An infinite octahedral (1T) layer of HgI₂, with a cell of 8.6 bohr and model ions

The sheet has two axes of 8.6 bohr at 120°, and each cell holds Hg at (0, 0, 0) and I at ±(1/3, 2/3, 3.2), given as two fractions of those axes and a height z in bohr. The atoms are clamped model ions, with Z = 2, r_c = 1 for Hg, and Z = 7, r_c = 1 for I. They repel as point charges, and attract an electron by −Z[erf(2r/r_c + 2) + erf(2r/r_c − 2)]/2r. Electrons, N = 16 per cell, move in all of three-dimensional space with kinetic energy p²/2 and repulsion 1/r (atomic units). Bound the ground-state energy per cell, e, in the limit of large periodic supercells. Then do the same for a second geometry (sheet of corner-sharing squares), with N = 16. That sheet has two perpendicular axes of 11.1 bohr, and each cell holds Hg at (0, 0, 0) and I at (1/2, 0, 0), (0, 1/2, 0), given as two fractions of those axes and a height z in bohr.

Bounds are rounded outwards (lower ones down, upper ones up). Gaps, percentages and bounds on energy differences come from the printed numbers.

From below. Replace the repulsion by erf(r/s)/r with s = 1.7, which is smaller and has a positive Fourier transform. Its energy then lies above its tangent at any reference charge (Onsager). Neutralize each ion by Gaussian clouds ∝ exp(−r²/w²), with the charges Hg 2 (w = 3.1); I 7 (w = 1.9). The electrons become independent, and a cloud of charge q adds q erf(r/√(w² + s²))/r to its ion's potential, which makes it short-ranged:

r | 0.5 | 1 | 2 | 3 | 5
Hg | 0.32 | −0.38 | −0.42 | −0.15 | −0.018
I | 2.0 | −0.55 | −0.93 | −0.22 | −0.0078

The constants per cell are −N/(s√π) = −5.310 for the electrons' self-energy, −17.869 for the clouds', and 0.558 from the leftover repulsions Σqq′ erfc(d/√(w² + w′² + s²))/d between sites at distance d. They come from these pairs, at unrounded d:

pair | d | number per cell | energy
Hg–I | 5.907 | 6 | 0.532
I–I | 8.100 | 3 | 0.006
Hg–Hg | 8.600 | 3 | 0.014
I–I | 8.600 | 6 | 0.004
Hg–I | 10.43 | 6 | 0.002
others | – | – | 3×10⁻⁵

Neumann walls can only lower the levels, so cut space at a centred slab of thickness 17. Outside it the potential exceeds −0.0046, so nothing there lies below the Fermi level, −0.206. Each screened ion's potential is negative from the walls on, so adding its mirror images lowers the potential inside and makes it periodic. Those bands are certified with 1964 cosine and plane waves, where a Schur complement for the others costs 0.018, and on 64 k-points, where concavity in k costs 0.030. With both allowances they sum to at least −5.061, and the occupied ones, with all but the farthest waves' part of that complement, are:

band | near k = 0 | sampled range | electrons | energy
1 | −0.573 | −0.573 to −0.560 | 2 | −1.130
2 | −0.561 | −0.561 to −0.558 | 2 | −1.117
3 | −0.268 | −0.284 to −0.267 | 2 | −0.551
4 | −0.211 | −0.255 to −0.211 | 2 | −0.489
5 | −0.211 | −0.245 to −0.211 | 2 | −0.462
6 | −0.209 | −0.231 to −0.209 | 2 | −0.443
7 | −0.206 | −0.216 to −0.206 | 2 | −0.423
8 | −0.206 | −0.210 to −0.206 | 2 | −0.416
The energies total −5.031. Concavity, the farthest waves and rounding take off another 0.030.

From above. Take Bloch orbitals that vanish on the walls (1843 waves, periodic parts frozen around each of 25 k-points). Confining the electric field to the slab can only raise its energy (Thomson), which bounds the electrostatics by an Ewald sum over mirror images, whose cores only repel. The freezing damps exchange at separation r by no more than a factor 1 − (r/20)², and what lies beyond is negative and dropped.

trial state | kinetic | ions and Hartree ≤ | exchange ≤ | e ≤ | time
unpolarized | 6.685 | −25.843 | −4.362 | −23.52 | 35 s

The lower bound depends on the clouds as follows, each with its own s. The sums list the three constants in the order above, and gaps are relative to the trial state's exchange energy.

clouds | s | constants + bands | e ≥ | gap to −23.52, over 4.362 | time
points (w = 0) | 2.6 | −3.472 − 22.134 + 0.019 − 5.009 | −30.60 | 162% | 23 s
Hg 2 (w = 3.1); I 7 (w = 1.9) | 1.7 | −5.310 − 17.869 + 0.558 − 5.061 | −27.69 | 96% | 20 s

At fixed clouds, s trades two losses, measured here in the best trial state: the dropped repulsion erfc(r/s)/r, mirror images included, and the energy of the density's fluctuations about its mean.

s | dropped repulsion | fluctuations | constants + bands | e ≥
0.77 | 0.397 | 7.71 | −11.723 − 20.288 + 0.360 − 1.082 | −32.74
1.2 | 0.956 | 3.87 | −7.523 − 19.285 + 0.429 − 2.244 | −28.63
1.7 | 1.88 | 2.10 | −5.310 − 17.869 + 0.558 − 5.061 | −27.69
2.1 | 2.77 | 1.40 | −4.299 − 16.677 + 0.711 − 7.839 | −28.11
2.5 | 3.77 | 0.988 | −3.611 − 15.512 + 0.923 − 10.797 | −29.00

The walls can also be moved in. The spreads are the electrons' uncertified rms z.

slab | potential outside ≥ | e ≥ (Neumann) | spread | e ≤ (Dirichlet) | spread
13 | −0.15 | −27.88 | 3.43 | −23.29 | 3.24
15 | −0.029 | −27.71 | 3.36 | −23.48 | 3.31
17 | −0.0046 | −27.69 | 3.33 | −23.52 | 3.34

So −27.69 ≤ e ≤ −23.52, a gap of 0.261 per electron. Per cell it is 96% of the trial exchange energy and 18% of the upper bound's size. Narrowing the slab to 13 costs 0.19 below and 0.23 above. At s = 1.7 the two losses make up 45.1% and 50.4% of the gap, and the band sum's allowances 1.2%, which leaves 3.3% for the rest.

The second sheet. With s = 1.7 and the clouds Hg 2 (w = 3.3); I 7 (w = 1.9), the pair terms include 0.604 from 4 Hg–I at 5.550, 0.012 from 4 I–I at 7.849 and 0.001 from 2 Hg–Hg at 11.10. In a slab of 12, the floor outside is −0.0095 and the bands fill to −0.187:

band | parity | near k = 0 | sampled range | electrons | energy
1 | even in z | −0.575 | −0.575 to −0.567 | 2 | −1.141
2 | even in z | −0.559 | −0.566 to −0.559 | 2 | −1.127
3 | even in z | −0.280 | −0.326 to −0.280 | 2 | −0.604
4 | even in z | −0.272 | −0.272 to −0.240 | 2 | −0.514
5 | even in z | −0.209 | −0.233 to −0.209 | 2 | −0.448
6 | odd in z | −0.224 | −0.224 to −0.214 | 2 | −0.437
7 | odd in z | −0.206 | −0.213 to −0.206 | 2 | −0.420
8 | even in z | −0.202 | −0.208 to −0.187 | 2 | −0.400
The energies total −5.091. Concavity, the farthest waves and rounding take off another 0.036.

trial state | kinetic | ions and Hartree ≤ | exchange ≤ | e ≤ | time
unpolarized | 6.733 | −25.847 | −4.355 | −23.46 | 7 s

clouds | s | constants + bands | e ≥ | gap to −23.46, over 4.355 | time
points (w = 0) | 2.6 | −3.472 − 22.134 + 0.026 − 5.023 | −30.61 | 164% | 4 s
Hg 2 (w = 3.3); I 7 (w = 1.9) | 1.7 | −5.310 − 17.843 + 0.617 − 5.127 | −27.67 | 97% | 4 s

s | dropped repulsion | fluctuations | constants + bands | e ≥
0.77 | 0.399 | 7.72 | −11.723 − 20.258 + 0.440 − 1.198 | −32.74
1.2 | 0.959 | 3.88 | −7.523 − 19.257 + 0.502 − 2.356 | −28.64
1.7 | 1.88 | 2.11 | −5.310 − 17.843 + 0.617 − 5.127 | −27.67
2.1 | 2.77 | 1.41 | −4.299 − 16.654 + 0.748 − 7.894 | −28.10
2.5 | 3.74 | 0.999 | −3.611 − 15.491 + 0.922 − 10.818 | −29.00

slab | potential outside ≥ | e ≥ (Neumann) | spread | e ≤ (Dirichlet) | spread
7 | −0.32 | −28.67 | some at the floor | −23.05 | 1.27
10 | −0.039 | −27.69 | 1.41 | −23.44 | 1.41
12 | −0.0095 | −27.67 | 1.39 | −23.46 | 1.44

So −27.67 ≤ e ≤ −23.46, a gap of 0.263 per electron. Per formula unit, the second energy minus the first lies between −4.15 and 4.23, though the upper bounds alone differ by 0.06.